Casimir bounds for Cu₆ as a singly bridged pair of triangles

All 6 sites are Cu²⁺ (s = 1/2). H = Σ J Sᵢ·Sⱼ over 7 bonds (model values, cm⁻¹):
J = 60 on 1–2, 5–6
J = 40 on 1–3, 2–3, 3–4, 4–5, 4–6
Bound E₀, the lowest of its 64 energies, by splitting H into solvable pieces.

Bounds are rounded outwards (lower ones down, upper ones up). Gaps come from the printed bounds.

If H is a sum of pieces, E₀ is at least the sum of their lowest eigenvalues. S(A) sums the spins on the sites A, so S(A)² = Σ s(s+1) + 2Σ Sᵢ·Sⱼ. Two such spins of sizes a and b, coupled to c (written a ⊗ b → c), have S(A)·S(B) = [c(c+1) − a(a+1) − b(b+1)]/2. Images are under the 8 symmetries generated by (5 6), (1 2) and (1 5)(2 6)(3 4).

Minimizing each bond, E₀ ≥ −2×60×(1/2)×(1/2 + 1) − 5×40×(1/2)×(1/2 + 1) = −240. That would need S₃·S(1,2,4) = −3×0.75 = −2.25, below its minimum −1.25.

A star is a site with some of its neighbours. A linear program shares the couplings among stars:
  30 S₁·S(2,3) ≥ −30×(1/2)×(1 + 1) = −30; likewise S₂·S(1,3), S₅·S(4,6) and S₆·S(4,5)
  10 S₃·S(1,4) ≥ −10×(1/2)×(1 + 1) = −10; likewise S₃·S(2,4), S₄·S(3,5) and S₄·S(3,6)
Pairs in several pieces get their full J: 2×30 = 60 on 1–2; 30 + 10 = 40 on 1–3; 4×10 = 40 on 3–4 (and pairs equivalent by symmetry). So E₀ ≥ −4×30 − 4×10 = −160. No weights do better: ⟨Sᵢ·Sⱼ⟩ = −0.75 on 1–2, 3–4, 5–6; −0.25 on 1–3, 2–3, 4–5, 4–6 obeys all such inequalities at this energy. But it makes S(1,2,3)² = 2.25 + 2×(−0.75 − 2×0.25) = −0.25, below its minimum 0.75.

Adding triangles:
  20 S(1,2,3)² ≥ 20×(1/2)×(3/2) = 15; likewise S(4,5,6)²
  20 S₁·S₂ ≥ −20×(1/2)×(1/2 + 1) = −15; likewise S₅·S₆
  40 S₃·S₄ ≥ −40×(1/2)×(1/2 + 1) = −30
Pairs in several pieces get their full J: 40 + 20 = 60 on 1–2 (and pairs equivalent by symmetry). Subtract the squares' s(s+1) terms, 120×0.75 = 90. So E₀ ≥ 2×15 − 2×15 − 30 − 90 = −120.

Any state's mean energy bounds E₀ from above. A collinear state with 2, 3, 5 down frustrates 2–3, 4–6 and gives −2×15 − 3×10 + 2×10 = −40. In a coupled state Sᵢ acts as gᵢS(A) (projection theorem), with g = 1 at first. Joining A to B adds the energy K times the product S(A)·S(B), where K = Σ J gᵢgⱼ over the bonds between them:
  S₃ with S₄, 1/2 ⊗ 1/2 → 0: product (0 − 0.75 − 0.75)/2 = −0.75, K = 40, energy −30.
  S₁ with S₂, 1/2 ⊗ 1/2 → 0: product (0 − 0.75 − 0.75)/2 = −0.75, K = 60, energy −45.
  S₅ with S₆, 1/2 ⊗ 1/2 → 0: product (0 − 0.75 − 0.75)/2 = −0.75, K = 60, energy −45.
So E₀ ≤ −30 − 2×45 = −120, with S = 0.

method | certified E₀ | relative gap to −120.00
7 bonds | ≥ −240.00 | 100%
+ 12 stars | ≥ −160.00 | 33%
+ 2 triangles | ≥ −120.00 | 0
SDP, ⟨O†O⟩ ≥ 0 for O linear in the spins (5 moments, <0.1 s) | ≥ −140.01 | 17%
SDP, O quadratic (16 moments, <0.1 s) | ≥ −120.0001 | <0.001%
collinear | ≤ −40.00 | 67%
coupled | ≤ −120.00 | 0

The bounds meet: E₀ = −120 cm⁻¹ exactly, and the coupled state minimizes every piece of the last split at once.